Temple and Schur bounds for Fe₄ as a sulfide-bridged chain

Sites 1, 4 are Fe²⁺ (s = 2); sites 2, 3 are Fe³⁺ (s = 5/2). H = Σ J Sᵢ·Sⱼ over 3 bonds (model values, cm⁻¹):
J = 300 on 2–3
J = 220 on 3–4
J = 170 on 1–2
Bound E(S), the lowest energy of total spin S, and find the ground state's spin.

Bounds are rounded outwards (lower ones down, upper ones up), and the squared elements w and the terms of Schur's sum are rounded up. Errors and differences come from the printed numbers.

With S(…) summing spins, H is H₀ = 300 S(2,4)·S₃ plus V = 170 S₁·S₂ − 80 S₃·S₄. If S(2,4) and S(2,3,4) have spins a and b, H₀ has Kambe's levels ε = −150 a(a+1) + 150 b(b+1) − 1312.5. Piece by piece,
  170 S₁·S₂ ≥ −170×2×(5/2 + 1) = −1190
  −80 S₃·S₄ ≥ −80×(5/2)×2 = −400
So V ≥ −1190 − 400 = −1590.

By Weyl, a sector's nth level is at least its nth ε − 1590; ρ is this bound for n = 2. Its first Kambe state has ⟨H⟩ = η ≥ E, where each bond of V adds J × projection factors × the dot product of the groups it joins. V's squared elements w to other states follow from 6j symbols, and only nonzero ones are listed. Temple gives E ≥ η − Σw/(ρ − η) if η < ρ. The Schur complement gives E ≥ L if L < ρ and Σ w/(ε − 1590 − L) ≤ η − L.

S = 0, 5 multiplets: (a, b) = (9/2, 2) at ε = −4125, (7/2, 2) at −2775, (5/2, 2) at −1725, (3/2, 2) at −975, …
  η = −4125 + 170×(55/54)×(−6) − 80×(4/9)×(−55/4) = −4675, and ρ = −4365.
  To (7/2, 2) at −2775: w = (170 − 80)²×125/81 = 12500
  Temple: E ≥ −4675 − 12500/310 ≥ −4715.33.
  Schur: L = −4711.12 works, as 12500/346.12 ≤ 36.115 ≤ 36.12.

S = 1, 13 multiplets: (a, b) = (9/2, 2) at ε = −4125, (7/2, 1) at −3375, (9/2, 3) at −3225, (7/2, 2) at −2775, …
  η = −4125 + 170×(55/54)×(−5) − 80×(4/9)×(−55/4), between −4501.852 and −4501.851, and ρ = −4965.
  To (7/2, 1) at −3375: w = 170²×5/4 = 36125
  To (9/2, 3) at −3225: w = 170²×1375/1458 < 27255
  To (7/2, 2) at −2775: w = (5×170 − 6×80)²×125/2916 < 5869
  To (7/2, 3) at −1875: w = 170²×10/729 < 396.5
  Temple fails, as η ≥ ρ.
  Schur: L = −5050.26 works, as 36125/85.26 + 27255/235.26 + 5869/685.26 + 396.5/1585.26 ≤ 423.704 + 115.851 + 8.565 + 0.251 = 548.371 ≤ 548.408.

S = 2, 18 multiplets: (a, b) = (9/2, 2) at ε = −4125, (7/2, 1) at −3375, (9/2, 3) at −3225, (7/2, 2) at −2775, …
  η = −4125 + 170×(55/54)×(−3) − 80×(4/9)×(−55/4) = −37400/9, between −4155.556 and −4155.555, and ρ = −4965.
  To (7/2, 1) at −3375: w = 170²×35/12 < 84292
  To (9/2, 3) at −3225: w = 170²×1375/567 < 70084
  To (7/2, 2) at −2775: w = (170 − 2×80)²×125/324 < 38.59
  To (7/2, 3) at −1875: w = 170²×20/567 < 1020
  Temple fails, as η ≥ ρ.
  Schur: L = −5089.38 works, as 84292/124.38 + 70084/274.38 + 38.59/724.38 + 1020/1624.38 ≤ 677.698 + 255.427 + 0.054 + 0.628 = 933.807 ≤ 933.824.

S = 3, 20 multiplets: (a, b) = (9/2, 2) at ε = −4125, (7/2, 1) at −3375, (9/2, 3) at −3225, (7/2, 2) at −2775, …
  η = −4125 + 0 − 80×(4/9)×(−55/4) = −32725/9, between −3636.112 and −3636.111, and ρ = −4965.
  To (7/2, 1) at −3375: w = 170²×10/3 < 96334
  To (9/2, 3) at −3225: w = 170²×1375/378 < 105126
  To (7/2, 2) at −2775: w = 80²×125/81 < 9877
  To (7/2, 3) at −1875: w = 170²×10/189 < 1530
  Temple fails, as η ≥ ρ.
  Schur: L = −5062.62 works, as 96334/97.62 + 105126/247.62 + 9877/697.62 + 1530/1597.62 ≤ 986.827 + 424.546 + 14.159 + 0.958 = 1426.49 ≤ 1426.508.

Diagonalization certifies −4683.0648 ≤ E(0) ≤ −4683.0647. Errors from that upper end, relative to η − E ≈ −4675 + 4683.0647 = 8.0647, with Schur and Ritz keeping the lowest Kambe states exactly:
  Weyl: ≥ −5715 (12796%)
  Temple: ≥ −4715.33 (400%)
  1 state: ≥ −4711.12 (348%), ≤ −4675 (100%)
  2 states: ≥ −4683.143 (0.97%), ≤ −4682.990 (0.93%)
  3 states: ≥ −4683.0652 (<0.01%), ≤ −4683.0642 (<0.01%)
Second-order perturbation theory, −4675 − 12500/1350 ≈ −4684.26, is too low by 15% of η − E.

For other spins Weyl gives E(4) ≥ −5715 from (9/2, 2), E(5) ≥ −4815 from (9/2, 3), E(6) ≥ −3615 from (9/2, 4), and no less for the rest. Schur improves that to E(4) ≥ −4868.79 and E(5) ≥ −3708.4. That leaves S = 0, 1, 2, 3 and 4 open. With every sector diagonalized, E(0) ≤ −4683.0647 and any other spin has E ≥ −4575.857, so 0 is lowest, by at least 107.2077 cm⁻¹.